Testing a trial state with one node for a quartic single well

(a) A particle on the line has H = −d²/dx² + V with V = 4x⁴ − x (ħ²/2m = 1). E₀ < E₁ < … are its levels. The state ψ = xφ with φ = e^(−x²) has as many nodes as the eigenfunction of E₁, and mean energy C. Prove or refute the claim E₁ ≤ C.
(b) As in (a), with V = 4x⁴ − 2x and ψ = (x − 1/5)φ.
(c) As in (a), with V = 4x⁴ − 4x, ψ = (x − 1/3)φ and φ = e^(−3(x − 1/2)²/2).

Bounds are rounded outwards (lower ones down, upper ones up), and C is rounded towards E₁. Gaps and percentages come from the rounded numbers as printed.

(a) The variational principle covers the trial state only if it is orthogonal to the exact lowest state. Here ψ′/φ = 1 − 2x². Averaging over the normalized φ², x is Gaussian with mean 0 and variance 1/4, so ⟨x²⟩ = 1/4, ⟨x³⟩ = 0, ⟨x⁴⟩ = 3/16 and ⟨x⁶⟩ = 15/64. Then
  norm = ⟨x²⟩ = 1/4
  kinetic = ⟨4x⁴ − 4x² + 1⟩ = 3/4 − 1 + 1 = 3/4
  potential = ⟨4x⁶ − x³⟩ = 15/16
so C = (3/4 + 15/16)/(1/4) = 27/4 = 6.75.

The harmonic potential V₀ = 49x²/9 − 49x/54 has levels eₙ = (7/3)(2n + 1) − 49/1296. Since
  V − V₀ + 425/216 = 4x⁴ − 49x²/9 − 5x/54 + 425/216 = (x − 5/6)²[4(x + 5/6)² + 1/18] + x²/18 ≥ 0
min–max gives E₁ ≥ 9023/1296 − 425/216 = 6473/1296.

A second Ritz value is always an upper bound. Take φ = e^(−4x²/3) and the orthogonal χ = xφ. Matrix elements are taken as (g, Hh) = ∫(g′h′ + Vgh). Averaging over the normalized φ², x is Gaussian with mean 0 and variance 3/16, so ⟨x⟩ = 0, ⟨x²⟩ = 3/16, ⟨x³⟩ = 0, ⟨x⁴⟩ = 27/256, ⟨x⁵⟩ = 0 and ⟨x⁶⟩ = 405/4096. Then
  (φ, Hφ) = ⟨4x⁴ + 64x²/9 − x⟩ = 27/64 + 4/3 = 337/192
  (φ, Hχ) = ⟨4x⁵ + 64x³/9 − x² − 8x/3⟩ = −3/16
  (χ, Hχ) = ⟨4x⁶ + 64x⁴/9 − x³ − 16x²/3 + 1⟩ = 405/1024 + 3/4 − 1 + 1 = 1173/1024
  ‖χ‖² = ⟨x²⟩ = 3/16
The Ritz values solve (E − 337/192)(E − 391/64) = 3/16, so E₀ ≤ 755/192 − √((209/96)² + 3/16) < 1.72 and E₁ ≤ 755/192 + √((209/96)² + 3/16) < 6.16. That is less than C, so the claim is true here.

So 4.99 ≤ E₁ ≤ 6.16, a gap of 27% of the spacing E₁ − E₀ (4.39). Numerically (uncertified) E₁ ≈ 6.025. On the same scale the lower bound misses it by 24%, and the upper by 3.1%.

(b) Here ψ′/φ = −2x² + 2x/5 + 1. Averaging over the normalized φ², x is Gaussian with mean 0 and variance 1/4, so ⟨x⟩ = 0, ⟨x²⟩ = 1/4, ⟨x³⟩ = 0, ⟨x⁴⟩ = 3/16, ⟨x⁵⟩ = 0 and ⟨x⁶⟩ = 15/64. Then
  norm = ⟨x² − 2x/5 + 1/25⟩ = 1/4 + 1/25 = 29/100
  kinetic = ⟨4x⁴ − 8x³/5 − 96x²/25 + 4x/5 + 1⟩ = 3/4 − 24/25 + 1 = 79/100
  potential = ⟨4x⁶ − 8x⁵/5 + 4x⁴/25 − 2x³ + 4x²/5 − 2x/25⟩ = 15/16 + 3/100 + 1/5 = 467/400
so C = (79/100 + 467/400)/(29/100) = 27/4 = 6.75.

Let ξ = P exp(−∫W dx) have one node. States that vanish at ξ's node form a subspace of codimension one, on which Barta's argument works on each side, so E₁ ≥ inf U with U = Hξ/ξ = V + W′ − W² + (2WP′ − P″)/P. W is chosen to cancel the pole, and primes mean d/dx. Take P = x − 1/8 and W = x²/2 + 2x − 33/128. Then
  2WP′ − P″ = x² + 4x − 33/64 = (x + 33/8)(x − 1/8)
  V + W′ − W² = 15x⁴/4 − 2x³ − 479x²/128 + x/32 + 31679/16384
  U = 15x⁴/4 − 2x³ − 479x²/128 + 33x/32 + 99263/16384
  U − 39/8 = (x + 5/8)²[(15/4)(x − 107/120)² + 61/5640] + (361/2256)(x − 23/76)² ≥ 0
so E₁ ≥ 39/8 > 4.87.

Take φ = e^(−3(x − 1/8)²/2) and the orthogonal χ = (x − 1/8)φ. Averaging over the normalized φ², x is Gaussian with mean 1/8 and variance 1/6, so ⟨x⟩ = 1/8, ⟨x²⟩ = 35/192, ⟨x³⟩ = 33/512, ⟨x⁴⟩ = 1219/12288, ⟨x⁵⟩ = 5443/98304 and ⟨x⁶⟩ = 211369/2359296. Then
  (φ, Hφ) = ⟨4x⁴ + 9x² − 17x/4 + 9/64⟩ = 1219/3072 + 105/64 − 17/32 + 9/64 = 5059/3072
  (φ, Hχ) = ⟨4x⁵ − x⁴/2 + 9x³ − 43x²/8 − 149x/64 + 183/512⟩ = 5443/24576 − 1219/24576 + 297/512 − 1505/1536 − 149/512 + 183/512 = −31/192
  (χ, Hχ) = ⟨4x⁶ − x⁵ + 145x⁴/16 − 13x³/2 − 149x²/32 + 179x/128 + 3721/4096⟩ = 211369/589824 − 5443/98304 + 176755/196608 − 429/1024 − 5215/6144 + 179/1024 + 3721/4096 = 18755/18432
  ‖χ‖² = ⟨x² − x/4 + 1/64⟩ = 35/192 − 1/32 + 1/64 = 1/6
The Ritz values solve (E − 5059/3072)(E − 18755/3072) = 961/6144, so E₀ ≤ 3969/1024 − √((107/48)² + 961/6144) < 1.62 and E₁ ≤ 3969/1024 + √((107/48)² + 961/6144) < 6.14. That is less than C, so the claim is true here.

So 4.87 ≤ E₁ ≤ 6.14, a gap of 28% of the spacing E₁ − E₀ (4.53). Numerically (uncertified) E₁ ≈ 6.003. On the same scale the lower bound misses it by 25%, and the upper by 3.0%.

(c) Here ψ′/φ = −3x² + 5x/2 + 1/2. Averaging over the normalized φ², x is Gaussian with mean 1/2 and variance 1/6, so ⟨x⟩ = 1/2, ⟨x²⟩ = 5/12, ⟨x³⟩ = 3/8, ⟨x⁴⟩ = 19/48, ⟨x⁵⟩ = 43/96 and ⟨x⁶⟩ = 319/576. Then
  norm = ⟨x² − 2x/3 + 1/9⟩ = 5/12 − 1/3 + 1/9 = 7/36
  kinetic = ⟨9x⁴ − 15x³ + 13x²/4 + 5x/2 + 1/4⟩ = 57/16 − 45/8 + 65/48 + 5/4 + 1/4 = 19/24
  potential = ⟨4x⁶ − 8x⁵/3 + 4x⁴/9 − 4x³ + 8x²/3 − 4x/9⟩ = 319/144 − 43/36 + 19/108 − 3/2 + 10/9 − 2/9 = 253/432
so C = (19/24 + 253/432)/(7/36) = 85/12 > 7.08.

Take P = x − 1/3 and W = x²/2 + 13x/6 − 7/9. Then
  2WP′ − P″ = x² + 13x/3 − 14/9 = (x + 14/3)(x − 1/3)
  V + W′ − W² = 15x⁴/4 − 13x³/6 − 47x²/12 + 10x/27 + 253/162
  U = 15x⁴/4 − 13x³/6 − 47x²/12 + 37x/27 + 1009/162
  U − 59/12 = (15/4)(x² − 13x/45 − 7/12)² + (529/6660)(x + 185/276)² + 527x²/7992 ≥ 0
so E₁ ≥ 59/12 > 4.91.

Take φ = e^(−3(x − 1/4)²/2) and the orthogonal χ = (x − 1/4)φ. Averaging over the normalized φ², x is Gaussian with mean 1/4 and variance 1/6, so ⟨x⟩ = 1/4, ⟨x²⟩ = 11/48, ⟨x³⟩ = 9/64, ⟨x⁴⟩ = 115/768, ⟨x⁵⟩ = 403/3072 and ⟨x⁶⟩ = 5809/36864. Then
  (φ, Hφ) = ⟨4x⁴ + 9x² − 17x/2 + 9/16⟩ = 115/192 + 33/16 − 17/8 + 9/16 = 211/192
  (φ, Hχ) = ⟨4x⁵ − x⁴ + 9x³ − 43x²/4 − 5x/16 + 39/64⟩ = 403/768 − 115/768 + 81/64 − 473/192 − 5/64 + 39/64 = −7/24
  (χ, Hχ) = ⟨4x⁶ − 2x⁵ + 37x⁴/4 − 13x³ − 5x²/8 + 35x/16 + 169/256⟩ = 5809/9216 − 403/1536 + 4255/3072 − 117/64 − 55/384 + 35/64 + 169/256 = 1139/1152
  ‖χ‖² = ⟨x² − x/2 + 1/16⟩ = 11/48 − 1/8 + 1/16 = 1/6
The Ritz values solve (E − 211/192)(E − 1139/192) = 49/96, so E₀ ≤ 225/64 − √((29/12)² + 49/96) < 1.00 and E₁ ≤ 225/64 + √((29/12)² + 49/96) < 6.04. That is less than C, so the claim is true here.

So 4.91 ≤ E₁ ≤ 6.04, a gap of 23% of the spacing E₁ − E₀ (5.00). Numerically (uncertified) E₁ ≈ 5.888. On the same scale the lower bound misses it by 20%, and the upper by 3.0%.